A particle in a polyiamond of 16 triangles

·· ▼A ▲B ▼C ▲D ·· ··
·· ▲E ▼F ▲G ▼H ▲I ▼J
▲K ▼L ▲M ▼N ▲O ▼P ··

These equilateral triangles of side 1 are joined along their common edges. Bound the lowest eigenvalue λ₁ of the continuum −∇² with hard walls. Which corners limit the accuracy?

Bounds are rounded outwards (lower ones down, upper ones up), and the tabulated levels μ are rounded down. Gaps come from the printed bounds.

The area is 4√3, so Faber–Krahn gives λ₁ ≥ 2.622. Along the three lattice directions, chord lengths ℓ are at most (3, 3, 3) in F, G, H and N; (3, 3, 2) in B, C, D, E, I, L, M, O and P; (3, 3, 1) in K. Each chord costs at least π²/ℓ², |∇ψ|² is 2/3 of the three squared derivatives' sum, and no triangle, listed or not, has a smaller Σ1/ℓ² than the first, so λ₁ ≥ (2π²/3)(1/9 + 1/9 + 1/9) ≥ 2.193.

Crouzeix–Raviart functions are linear on each triangle and match only at edge midpoints. Their lowest level μ obeys μu = 16u − 4s, where s sums u over the other edges of an edge's two triangles. By Collatz–Wielandt, the largest s/u for any positive u on the 18 inner edges bounds μ from below:

edge | u | s | s/u ≤
AB | 32 | 39 + 66 = 105 | 3.282
BC | 39 | 32 + 66 + 29 = 127 | 3.257
BF | 66 | 32 + 39 + 57 + 89 = 217 | 3.288
CD | 29 | 39 + 55 = 94 | 3.242
DH | 55 | 29 + 88 + 64 = 181 | 3.291
EF | 57 | 66 + 33 + 89 = 188 | 3.299
EL | 33 | 57 + 20 + 31 = 108 | 3.273
FG | 89 | 66 + 57 + 88 + 83 = 294 | 3.304
GH | 88 | 55 + 89 + 83 + 64 = 291 | 3.307
GN | 83 | 89 + 88 + 49 + 48 = 274 | 3.302
HI | 64 | 55 + 88 + 31 + 37 = 211 | 3.297
IJ | 31 | 64 + 37 = 101 | 3.259
IP | 37 | 64 + 31 + 26 = 121 | 3.271
KL | 20 | 33 + 31 = 64 | 3.200
LM | 31 | 33 + 20 + 49 = 102 | 3.291
MN | 49 | 83 + 31 + 48 = 162 | 3.307
NO | 48 | 83 + 49 + 26 = 158 | 3.292
OP | 26 | 37 + 48 = 85 | 3.270

So μ ≥ 16 − 4×291/88 = 61/22, from GH. Liu's bound 1/λ₁ ≤ 1/μ + (0.1893h)² allows for what such functions miss on triangles of side h. With h = 1 it gives λ₁ ≥ 2.522. From above, take a continuous piecewise linear ψ with these values on the lattice with h = 1/2, where dots lie on the wall:

     ·   ·   ·   ·   ·
       ·   4   8   7   ·
         ·  12  16  11   ·   ·   ·
       ·  11  19  19  12   4   ·
     ·   8  16  19  16   8   ·
   ·   3   8  11  11   7   ·
 ·   ·   ·   ·   ·   ·   ·

With Σψ² = 3018 and Σψψ′ = 7314 over neighbouring pairs, λ₁ ≤ 32(9054 − 7314)/(9054 + 7314) ≤ 3.402. On finer meshes, the same two methods give:

h | edges | μ | lower | upper | gap/upper | time
1/2 | 84 | 3.060 | 2.978 | 3.399 | 12% | 7 ms
1/4 | 360 | 3.136 | 3.114 | 3.236 | 3.8% | 10 ms
1/8 | 1488 | 3.161 | 3.155 | 3.191 | 1.1% | 30 ms
1/16 | 6048 | 3.1687 | 3.167 | 3.178 | 0.35% | 0.2 s (also bounding λ₂ to λ₅)

The finest mesh also proves λ₂ ≥ ρ = 7.4. For a normalized trial state u of energy Λ < ρ and a field σ with div σ = −Λu, let η² = ∫|σ − ∇u|². Lehmann–Goerisch gives 1/λ₁ ≤ 1/Λ + ρη²/(Λ²(ρ − Λ)).

degree | triangles | η² | lower | upper Λ | gap/upper | time
2 | 64 | 0.014 | 3.159 | 3.184 | 0.79% | 8 ms
4 | 64 | 0.002212 | 3.1700 | 3.173968 | 0.13% | 10 ms
2 | 104, graded | 0.0036 | 3.1697 | 3.1760 | 0.20% | 10 ms
4 | 144, graded | 1.2×10⁻⁵ | 3.172523 | 3.172545 | 0.00069% | 20 ms

At a corner of angle θ, ψ grows as r to the power 180°/θ. With degree 4 and no grading, the small triangles that touch singular corners hold these shares of η²:

corner shared by | angle | exponent | share
ABEF | 240° | 3/4 | 50.0%
DHIJ | 240° | 3/4 | 49.1%
CD | 120° | 3/2 | 0.4%
OP | 120° | 3/2 | 0.4%

The rest of the mesh holds 0.1%.